Proving the ground-state spin of a seven-site cluster with eight bonds as a site energy varies

The seven sites have one orbital each, and the eight bonds are 1–2–3–4–5–6, 1–6, 1–7 and 4–7. The Hamiltonian is H = −t Σ hᵢⱼ + U Σ nᵢ↑nᵢ↓ + V Σ (nᵢ − 1)(nⱼ − 1), where hᵢⱼ = Σσ (c†ᵢσ cⱼσ + h.c.) hops along a bond. Here t = 1, U = 12 and V = 2 on the bonds, so energies are in units of t.

Let H(λ) be this Hamiltonian with the energy of site 7 raised by λ. E(S) is the finite model's lowest energy with five electrons and total spin S. Which spin is lowest at each point of 0 ≤ λ ≤ 2?

Lower bounds are rounded down, intervals where the spin is proved are rounded inwards, and those that contain a crossing outwards. Percentages come from the printed intervals.

Values on a grid prove nothing in between, but each E is a minimum of functions linear in λ, and so is concave. It therefore lies above the chord through any two lower bounds, between their points, and below the straight line ⟨H(λ)⟩ of any one trial state, whose slope is that state's occupation of the shifted sites. The lower bounds below come from verified Cholesky factorizations (the numbers of multiplets are 490 for S = 1/2 and 224 for S = 3/2; 0.4 s in all), and the lines from the lowest state at each point, rounded upwards.

λ | E(1/2) ≥ | line above E(1/2) | E(3/2) ≥ | line above E(3/2) | other spins ≥
0 | −4.2655 | −4.2654 + 0.9207λ | −4.4487 | −4.4486 + 0.795λ | −3.4756
1 | −3.7271 | −4.0977 + 0.3708λ | −3.7353 | −4.3521 + 0.6169λ | −2.8447
1.05 | −3.7088 | −4.0855 + 0.3589λ | −3.7048 | −4.3408 + 0.6059λ | −2.8186
2 | −3.4554 | −3.8424 + 0.1936λ | −3.2329 | −4.0119 + 0.3896λ | −2.4248

The lines above E(3/2) from λ = 0 and 1 meet at λ ≈ 0.54183, at a height of −4.0178. The nearest rival chord, under E(1/2), is at −3.9738 there and clears both ends too, so S = 3/2 on that whole interval. Between λ = 1 and 1.05, the chord under E(1/2) minus the line −4.3521 + 0.6169λ above E(3/2) goes from 0.0081 to −0.004445, which gives S = 3/2 from 1 up to 1.032. Between λ = 1.05 and 1, the chord under E(3/2) minus the line −4.0855 + 0.3589λ above E(1/2) goes from 0.003855 to −0.0087, which gives S = 1/2 from 1.05 down to 1.0347. The points were chosen one at a time, each near the middle of a long stretch that was still open. Using every interval's chords and the lines from its two ends, they decide this much:

point added | proved | share of the range left open
0 and 2 | S = 3/2 on (0, 0.46); S = 1/2 on (1.47, 2) | 51%
1 | S = 3/2 on (0, 1.023); S = 1/2 on (1.064, 2) | 2.1%
1.05 | S = 3/2 on (0, 1.0325); S = 1/2 on (1.0347, 2) | 0.11%

The quartet and the doublet cross somewhere in 1.0325 ≤ λ ≤ 1.0347. At λ = 1.05 their lines' slopes are 0.6059 and 0.3589, so raising λ favours the doublet.